Free energy of the Ising model with couplings of both signs on the square–octagon lattice with two types of bond

The infinite square–octagon lattice has sites A, B, C and D in each cell (x,y). With a bare letter meaning cell 0, the bonds of type 1 are the translates of A–B, A–C, A–D(0,−1), B–D and C–D; those of type 2 are the translates of B–C(−1,0). Each site has a spin + or −, and δᵢⱼ is 1 for equal spins and 0 otherwise. The Boltzmann weight has a factor (1/5)^δᵢⱼ for each bond of type 1 and 6^δᵢⱼ for each bond of type 2. Up to a shift of the energy's zero, that is H = −ΣJσᵢσⱼ with βJ₁ = −0.805 and βJ₂ = 0.896. Z sums these weights on a box of N sites with free boundaries. Bound p = lim (ln Z)/N, which is −βf per site.

Bounds are rounded outwards (lower ones down, upper ones up), and the gaps between them come from the printed numbers.

Label sublattices by y mod 2, and give the states +, − independent probabilities (101/102, 1/102) on A₀ and D₀; (1/102, 101/102) on A₁ and D₁; (1/119, 118/119) on B₀ and C₀; (118/119, 1/119) on B₁ and C₁. By Gibbs–Bogoliubov, p is at least any state's entropy plus its mean log weight, here 0.05181 + 0.02290 ln(1/5) + 0.24583 ln 6, so p ≥ 0.4554.

Order the sites by y, then x, then letter, and write the weight as a product of one factor W per site, which depends on that site and on a few earlier ones, its shield. Summing over the last site turns its W into a number R(shield), and so on backwards, so each site multiplies Z by between min R and max R. Moving a positive factor from some sites in one W to their translates in another leaves p unchanged, and can make R more even. Each site is numbered 0, and its shield 1, 2, … is the first k of its list, but always includes those before the semicolon, with which it interacts.
A: D(0,−1); C(−1,0), D(1,−1), D(−1,0), D(2,−1), D(3,−1), D(−2,0), D(4,−1), D(−3,0), D(5,−1)
B: A, C(−1,0); D(1,−1), D(−1,0), D(2,−1), D(−2,0), D(3,−1), D(−3,0), D(4,−1), D(−4,0)
C: A; B, D(1,−1), D(2,−1), D(−1,0), D(3,−1), D(−2,0), D(4,−1), D(−3,0), D(5,−1)
D: C, B; D(−1,0), D(−2,0), D(1,−1), D(2,−1), D(−3,0), D(3,−1), D(−4,0), D(4,−1)
Shield states are listed up to reversing all spins.

With nothing moved, only the sites that interact with site 0 matter.
A: W = (1/5)^δ₀₁, and R = 1/5 + 1 = 6/5 always.
B: W = (1/5)^δ₀₁ · 6^δ₀₂, so R(++) = 6/5 + 1 = 11/5, R(+−) = 1/5 + 6 = 31/5.
C: W = (1/5)^δ₀₁, and R = 1/5 + 1 = 6/5 always.
D: W = (1/5)^(δ₀₁ + δ₀₂), so R(++) = 1/25 + 1 = 26/25, R(+−) = 2×1/5 = 2/5.
Hence 6/5 × 11/5 × 6/5 × 2/5 ≤ e^(4p) ≤ 6/5 × 31/5 × 6/5 × 26/25, and 0.059 ≤ p ≤ 0.558.

At k = 2, move factors from 1,2 of B to 0,2 of A; 1,2 of C to 1,0 of B and 1,2 of D to 0,2 of C.
A: W = (1/5)^δ₀₁ · (2/7)^δ₀₂, so R(++) = 2/35 + 1 = 37/35, R(+−) = 1/5 + 2/7 = 17/35.
B: W = (1/5)^δ₀₁ · 6^δ₀₂ · (7/2)^δ₁₂ · (5/9)^δ₀₁, so R(++) = 7/3 + 7/2 = 35/6, R(+−) = 1/9 + 6 = 55/9.
C: W = (1/5)^δ₀₁ · (9/5)^δ₁₂ · (5/2)^δ₀₂, and R = 9/10 + 9/5 = 27/10 always.
D: W = (1/5)^(δ₀₁ + δ₀₂) · (2/5)^δ₁₂, so R(++) = 2/125 + 2/5 = 52/125, R(+−) = 2×1/5 = 2/5.
Hence 17/35 × 35/6 × 27/10 × 2/5 ≤ e^(4p) ≤ 37/35 × 55/9 × 27/10 × 52/125, and 0.279 ≤ p ≤ 0.496.

At k = 3, move factors from 1,2 of A to 3,0 of C; 1,2 of B to 0,2 of A; 1,3 of B to 0,3 of A; 1,3 of C to 0,3 of A; 1,2 of C to 1,0 of B; 2,3 of C to 0,3 of B and 1,2 of D to 0,2 of C.
A: W = (1/5)^δ₀₁ · (6/11)^δ₁₂ · (3/11)^δ₀₂ · (9/10)^δ₀₃ · (7/10)^δ₀₃, so R(+++) = 0.0187 + 0.5455 = 0.5642, R(++−) = 0.0298 + 0.3436 = 0.3734, R(+−+) = 0.1260 + 0.2727 = 0.3987, R(+−−) = 0.2000 + 0.1718 = 0.3718.
B: W = (1/5)^δ₀₁ · 6^δ₀₂ · (11/3)^δ₁₂ · (10/9)^δ₁₃ · (5/9)^δ₀₁ · (13/11)^δ₀₃, so R(+++) = 260/81 + 110/27 = 590/81, R(++−) = 22/9 + 13/3 = 61/9, R(+−+) = 130/891 + 20/3 = 6070/891, R(+−−) = 1/9 + 78/11 = 713/99.
C: W = (1/5)^δ₀₁ · (11/6)^δ₀₃ · (10/7)^δ₁₃ · (9/5)^δ₁₂ · (11/13)^δ₂₃ · (13/5)^δ₀₂, so R(+++) = 2.074 + 2.176 = 4.250, R(++−) = 0.936 + 3.300 = 4.236, R(+−+) = 0.524 + 3.714 = 4.238, R(+−−) = 0.1692 + 4.0333 ≈ 4.203.
D: W = (1/5)^(δ₀₁ + δ₀₂) · (5/13)^δ₁₂, and R = 1/65 + 5/13 = 2/5 always.
Hence, rounding outwards, 0.3718 × 61/9 × 4.202 × 2/5 ≤ e^(4p) ≤ 0.5642 × 590/81 × 4.251 × 2/5, and 0.360 ≤ p ≤ 0.487.

Next, arbitrary moved factors are optimized for each side separately, the lower one by a local search. The upper bound is then the Markov entropy decomposition, which replaces the entropy per site by that of a site given its shield. Gaps are relative to Δ = p + 0.0888, the gain over uniformly random states, which is 0.547 at the midpoint of the best bounds.
k | shield states | p ≥ | p ≤ | gap/Δ | time
1 | 6 | 0.059 | 0.558 | 91% | 0.08 s
2 | 8 | 0.292 | 0.494 | 37% | 0.08 s
3 | 16 | 0.372 | 0.474 | 19% | 0.09 s
4 | 32 | 0.386 | 0.471 | 16% | 0.1 s
6 | 128 | 0.417 | 0.462 | 8.2% | 0.3 s
8 | 512 | 0.426 | 0.461 | 6.4% | 1 s
10 | 2,048 | 0.429 | 0.460 | 5.7% | 17 s

No lower bound in the table beats the product state's, so the result is 0.4554 ≤ p ≤ 0.460. The Bethe approximation, 0.4587, is not excluded by the bounds. At k = 8, the upper bound is 0.558 with nothing moved, no better with one-site factors, 0.462 with pairs, no better with triples and 0.461 with four-site factors, as with all factors.

The local distribution that attains the k = 10 upper bound has, uncertified, ⟨δᵢⱼ⟩ = 0.030 on type 1 and ⟨δᵢⱼ⟩ = 0.970 on type 2, against 0.018 and 0.983 in the product state.